Bose–Hubbard model on the diamond lattice at filling 3/2

Each site of the infinite diamond lattice holds any number of bosons, n = b†b. A site has 4 neighbours.
H = −Σ_⟨ij⟩ K_ij + Σ u_i, with K_ij = b_i†b_j + h.c. and u = 6n(n − 1).
Bound e, the lowest energy per site at mean density ⟨n⟩ = 3/2.

Bounds and percentage ranges are rounded outwards (lower ends down, upper ends up). Gaps and other percentages come from the printed numbers.

Anderson's bound writes H as a sum of overlapping cluster Hamiltonians h, each at least its lowest level. A chemical potential handles the density: replacing u by v = u − 7n shifts e by −10.5. Each h conserves N = Σ n, so small N can be diagonalized (levels at or near the minimum are rounded down, to certified floors). For the tail of large N, h is bounded by a sum of one-site floors, since ±K_ij ≤ n_i + n_j.
A bond has h = −K₁₂ + ¼(v₁ + v₂). On |2, 1⟩, |3, 0⟩ (symmetrized) it is [−17/4, −√3; −√3, 15/4]. For N = 0…4 the lowest levels are 0, −2.75, −4.5, −4.6089, −3.361. For whole n the floor is 1.5n² − 4.25n ≥ 3n − 8.5 on each end, so h ≥ 3N − 17, which is at least −2 from N = 5 on. So e ≥ 10.5 + 2 × (−4.6089) ≥ 1.282.

For the star of bonds around a site, let h be 0.58u − 5.77n at the centre, plus the mean of 0.42u − 3.88n − 2K over its 4 neighbours. For N = 0…12 the lowest levels are 0, −5.97, −7.71, −9.153, −10.36, −11.324, −11.959, −12.252, −12.2548, −11.977, −11.396, −10.494, −9.29. For whole n the floor is 3.48n² − 11.25n ≥ 1.1n − 10.78 on the centre and 0.63n² − 2.1n ≥ 1.1n − 3.93 on each of 4 tips, so h ≥ 1.1N − 26.5, which is at least −12.2 from N = 13 on. The stars add up to H with u replaced by u − 9.65n, so e ≥ 14.475 − 12.2548 ≥ 2.220.

Trial states bound e from above. The best Gutzwiller product of one-site states that was found has probabilities P(0), P(1), … ≈ 0.031, 0.489, 0.430, 0.049, 0.001, <0.001, … with |⟨b⟩| = 1.04. From its unrounded amplitudes, on-site energy 7.014 and hopping −4.3229 give e ≤ 2.692. Products of clusters of 2 sites, holding 1/4 of the bonds, give 2.654. Those of 4 sites, holding 3/8 of the bonds, give 2.634.

In the table, a cluster's bonds first have equal weights within a class, each with its share of its ends. Then each u, n and bond gets its own weight. The chemical potential is optimized for every entry. Sectors up to the listed N are certified one by one, on symmetric states, which hold the lowest level by Perron–Frobenius. A double star is a bond and every bond that touches it. Gaps from the reweighted bounds to 2.634 are relative to T = 4.35, the size of the hopping energy in the cluster product.
clusters | sites | N ≤ | states in the largest sector | e ≥ (equal) | e ≥ (reweighted) | gap | seconds
bonds | 2 | 24 | 13 | 1.282 | 1.282 | 31% | 0.07
stars | 5 | 13 | 194 | 2.211 | 2.221 | 9.5% | 0.4
hexagons | 6 | 15 | 1353 | 2.128 | 2.128 | 12% | 0.4
double stars | 8 | 24 | 71785 | 2.275 | 2.319 | 7.2% | 41

Once averaged over the lattice's symmetries, a state has the same ⟨n⟩, ⟨u⟩ and ⟨K⟩ throughout each class, and reweighting exploits that. The optimum of the equally weighted double stars has these uncertified averages:
part | averages | its best share of the class's u or K
α: 2 sites of degree 4 | ⟨n⟩ = 1.50, ⟨u⟩ = 6.97 | 0.70
β: 6 sites of degree 1 | ⟨n⟩ = 1.50, ⟨u⟩ = 6.73 | 0.30
1 bond α–α | ⟨K⟩ = 2.10 | 0.29
6 bonds α–β | ⟨K⟩ = 2.33 | 0.71
After reweighting, ⟨u⟩ = 6.88 on sites and ⟨K⟩ = 2.28 on bonds. Leaving the weights of n, of u or of the bonds unoptimized gives 2.302, 2.293 or 2.283. With all weights free, also making equivalent sites agree on every P(n) up to n = 5 adds nothing visible. At the reweighted optimum (2.319) the 8-site cluster has N = 12, and P(n) ≈ 0.028, 0.487, 0.442, 0.042, 0.001, <0.001, … on a site of degree 4, against 0.031, 0.489, 0.432, 0.047, 0.001, <0.001, … in the cluster product. Thus 2.319 ≤ e ≤ 2.634, and the Gutzwiller bound is too high by 1.3% to 8.6% of T.

With the hopping scaled by s, using reweighted stars:
s | e ≥ | Gutzwiller e ≤ | its largest |⟨b⟩|
1/4 | 5.275 | 5.412 | 0.82
1/2 | 4.373 | 4.645 | 0.92
3/4 | 3.344 | 3.725 | 0.99
5/4 | 1.028 | 1.572 | 1.07
3/2 | −0.217 | 0.389 | 1.10
2 | −2.819 | −2.114 | 1.13
As e is concave in s, the true hopping energy at s = 1 is at least (−2.819 − 2.634)/1 = −5.453 and at most (2.634 − 5.275)/0.75 < −3.521.